Slowest relaxation of a stirred mixture of 3 species

N particles react by
2A ⇌ 2B, k = 2 forward, 2 back
2A ⇌ B + C, k = 1 forward, 2 back
A + B ⇌ 2C, k = 3 forward, 12 back
A + C ⇌ 2C, k = 3 forward, 6 back
B + C ⇌ 2C, k = 1 forward, 2 back
at rates k·nn′/N, or k·n(n − 1)/N for like reactants. Bound the master equation's least nonzero decay rate Δ, over all compositions, as N → ∞.

All bounds are rounded outwards (lower ones down, upper ones up). The percentage width comes from the printed bounds.

Write dp/dt = −Hp/N. Detailed balance holds at A:B:C = 2:2:1, so H is similar to a sum of positive terms hᵢⱼ, one for each pair of particles. Two particles: H = [[6,0,0,−4,−2,0], [0,3,0,0,0,−24], [0,0,3,0,0,−12], [−4,0,0,4,0,0], [−2,0,0,0,3,−4], [0,−3,−3,0,−1,40]] on AA,AB,AC,BB,BC,CC. So a pair term has norm at most 42.814.

Upper bounds. The fractions obey a′ = −6a² − 3ab − 3ac + 4b² + 4bc + 18c², b′ = 5a² − 3ab − 4b² − 3bc + 14c², c′ = a² + 6ab + 3ac − bc − 32c². Near an equilibrium, linear observables are eigenfunctions up to an error of order 1/√N, so each nonzero eigenvalue x of the linearized dynamics is at least Δ. Its matrix is minus the Jacobian. For example, by composition A:B:C,
2:2:1 has [[33,−14,−38], [−14,25,−22], [−19,−11,60]]/5, x(5x² − 118x + 629) = 0, so Δ ≤ (59 − 4√21)/5 ≤ 8.134.

Lower bounds. H² sums products of pair terms that coincide (≥ 0), share one particle (T) or are disjoint (R ≥ 0). If T + tR ≥ κH for n particles and some fixed t, averaging over the n-subsets of N particles gives T + tR(n − 3)/(N − 3) ≥ κH(N − 2)/(n − 2). For large N the left side is at most H², so Δ ≥ κ/(n − 2). For n = 3, κ is the least generalized eigenvalue away from the zero mode. On the class of connected states on which H acts:
AAA,AAB,AAC,ABB,ABC,ACC,BBB,BBC,BCC,CCC: H = [[18,0,0,−4,−2,0,0,0,0,0], [0,12,0,0,0,−24,−12,−4,0,0], [0,0,12,0,0,−12,0,−4,−4,0], [−12,0,0,10,0,0,0,0,−24,0], [−6,0,0,0,9,−4,0,0,−12,−72], [0,−6,−6,0,−1,46,0,0,0,−36], [0,−4,0,0,0,0,12,0,0,0], [0,−2,−4,0,0,0,0,10,−4,0], [0,0,−2,−6,−3,0,0,−2,46,−12], [0,0,0,0,−3,−6,0,0,−2,120]], T = [[216,0,0,−72,−36,0,0,0,120,144], [0,126,16,0,0,−360,−168,−52,8,864], [0,8,94,24,12,−180,0,−40,−180,456], [−216,0,48,98,16,0,0,0,−312,288], [−108,0,24,16,206,240,0,0,−48,−5904], [0,−90,−90,0,60,750,72,48,84,−4356], [0,−56,0,0,0,96,96,0,0,0], [0,−26,−40,0,0,96,0,66,−52,48], [90,2,−90,−78,−12,84,0,−26,590,−1260], [18,36,38,12,−246,−726,0,4,−210,9720]], κ = −3.727
That proves nothing.

Lower bounds on Δ as n grows. Knabe's version uses only the n-particle gap ε and the pair term's norm, and the other columns are κ/(n − 2):
n | largest matrix | gap ε of H ≥ | Knabe (ε − 42.814)/(n − 2) | t = 0 | t = 1 | t = 100 | seconds
3 | 10 | 2.283 | none | fails (≈ −3.7) | fails (≈ −3.7) | fails (≈ −3.7) | 0.02
4 | 15 | 5.457 | none | fails (≈ −2.2) | fails (≈ −1.1) | 8.00 | 0.02
5 | 21 | 10.08 | none | fails (≈ −1.3) | 0.487 | 8.088 | 0.02
7 | 36 | 23.78 | none | fails (≈ −0.23) | 2.89 | 8.115 | 0.03
10 | 66 | 55.55 | 1.592 | 0.672 | 5.77 | 8.1243 | 0.04
15 | 136 | 112.2 | 5.33 | 1.44 | 7.64 | 8.1285 | 0.09
25 | 351 | 193.7 | 6.56 | 2.09 | 7.90 | 8.1310 | 0.7

So 8.1310 ≤ Δ ≤ 8.134, a width of 0.037% of the upper bound. A worst state (uncertified) at n = 25, t = 100 has mean composition 40:41:19%, against 40:40:20% for the best equilibrium above.